Spectral gap of a quantum graph with 13 vertices and 17 wires

The wires are DG of length 1; AB, AF, AK, CL, EH, EJ, FM, GH, HI of length 2; BC, CJ, DF of length 3; BD, DE, GI, IJ of length 4. The Hamiltonian is −d²/dx², with ψ continuous and outgoing slopes that add up to zero at each vertex, so λ₁ = 0. Bound the gap λ₂. How far does it fall when a wire is cut at its midpoint?

Bounds are rounded outwards (lower ones down, upper ones up). Percentages and ratios come from the printed bounds.

Cutting AK, CL or FM disconnects the graph, so rearrangement compares it only with an interval of the same length 44 (Nicaise): λ₂ ≥ π²/1936 ≥ 0.00509.

From above, take ψ linear on each wire, with A = 10, B = 6, C = 1, D = 0, E = −5, F = 9, G = −3, H = −6, I = −7, J = −5, K = 11, L = 1, M = 10.

wire | ℓ | ∫ψ′² | ∫ψ | ∫ψ²
AB | 2 | 8 | 16 | 392/3
AF | 2 | 1/2 | 19 | 542/3
AK | 2 | 1/2 | 21 | 662/3
BC | 3 | 25/3 | 21/2 | 43
BD | 4 | 9 | 12 | 48
CJ | 3 | 12 | −6 | 21
CL | 2 | 0 | 2 | 2
DE | 4 | 25/4 | −10 | 100/3
DF | 3 | 27 | 27/2 | 81
DG | 1 | 9 | −3/2 | 3
EH | 2 | 1/2 | −11 | 182/3
EJ | 2 | 0 | −10 | 50
FM | 2 | 1/2 | 19 | 542/3
GH | 2 | 9/2 | −9 | 42
GI | 4 | 4 | −20 | 316/3
HI | 2 | 1/2 | −13 | 254/3
IJ | 4 | 1 | −24 | 436/3
all | 44 | 1099/12 | 17/2 | 1432

With its mean removed, λ₂ ≤ (1099/12)/(1432 − (17/2)²/44) = 48356/755229 ≤ 0.06403.

On all such functions, ∫ψ′² − 0.063∫ψ² has the diagonal (1.374, 0.8943, 0.9987, 1.581, 1.082, 1.186, 1.603, 1.374, 0.79, 0.8943, 0.458, 0.458, 0.458) and the off-diagonals −1.0105 for ℓ = 1, −0.521 for ℓ = 2, −0.3648 for ℓ = 3 and −0.292 for ℓ = 4. Of its pivots 1.37, 0.697, 0.808, 1.43, 1.02, 0.758, 0.686, 0.492, −0.624, 2.05, 0.131, 0.148, 0.010, one is negative, so these functions' gap exceeds 0.063. The rest of a general ψ vanishes at the vertices, adds its energy without a cross term, and costs at least π²/16. By Cauchy–Schwarz, 1/λ₂ ≤ 1/0.063 + 16/π², so λ₂ ≥ 0.05716. Dividing the wires into equal elements, the same two arguments give:

length | nodes | lower | upper | width/upper | time
1 | 40 | 0.06129 | 0.06168 | 0.63% | 3 ms
1/2 | 84 | 0.061346 | 0.061442 | 0.16% | 8 ms
1/4 | 172 | 0.061358 | 0.061383 | 0.041% | 20 ms
1/8 | 348 | 0.0613619 | 0.0613680 | 0.0099% | 0.1 s

On a wire of length ℓ, a solution of energy k² is fixed by its end values, which allows an exact count. The number of levels below k² is Σ⌊kℓ/π⌋ plus the number of negative Gaussian pivots of the vertex matrix with diagonal Σ cot kℓ and off-diagonals −1/sin kℓ.

Here every kℓ is below π, so only the pivots count.

k | pivots, A to M | count
0.24771 | 5.55, 2.80, 3.25, 5.72, 4.11, 3.04, 2.69, 1.88, −3.07, 7.69, 0.521, 0.578, 0.00018 | 1
0.24772 | 5.55, 2.80, 3.25, 5.72, 4.11, 3.04, 2.69, 1.88, −3.07, 7.69, 0.521, 0.578, −0.00014 | 2

The count alone gives 0.0613602 ≤ λ₂ ≤ 0.0613652, and its lower bound is 12 times the first one. The elements' best lower bound is sharper, so in all 0.0613619 ≤ λ₂ ≤ 0.0613652.

A cut only removes a constraint, so it cannot raise λ₂. The same count is repeated for each wire that lies on a loop.

cut | trial ψ at its vertices | new λ₂ ≥ | new λ₂ ≤ | change of midpoint
DF | 0, 9 | 0.028655 | 0.028656 | −53%
BD | 6, 0 | 0.044871 | 0.044872 | −27%
CJ | 1, −5 | 0.028982 | 0.028983 | −53%
BC | 6, 1 | 0.029732 | 0.029733 | −52%
DE | 0, −5 | 0.050770 | 0.050771 | −17%
AB | 10, 6 | 0.032999 | 0.033000 | −46%
GI | −3, −7 | 0.055628 | 0.055629 | −9.3%
DG | 0, −3 | 0.031273 | 0.031274 | −49%
GH | −3, −6 | 0.054417 | 0.054418 | −11%
IJ | −7, −5 | 0.057124 | 0.057125 | −6.9%
AF | 10, 9 | 0.045175 | 0.045176 | −26%
EH | −5, −6 | 0.060754 | 0.060755 | −0.99%
HI | −6, −7 | 0.059600 | 0.059602 | −2.9%
EJ | −5, −5 | 0.059617 | 0.059618 | −2.8%

Among these, the largest fall is 53%, for DF.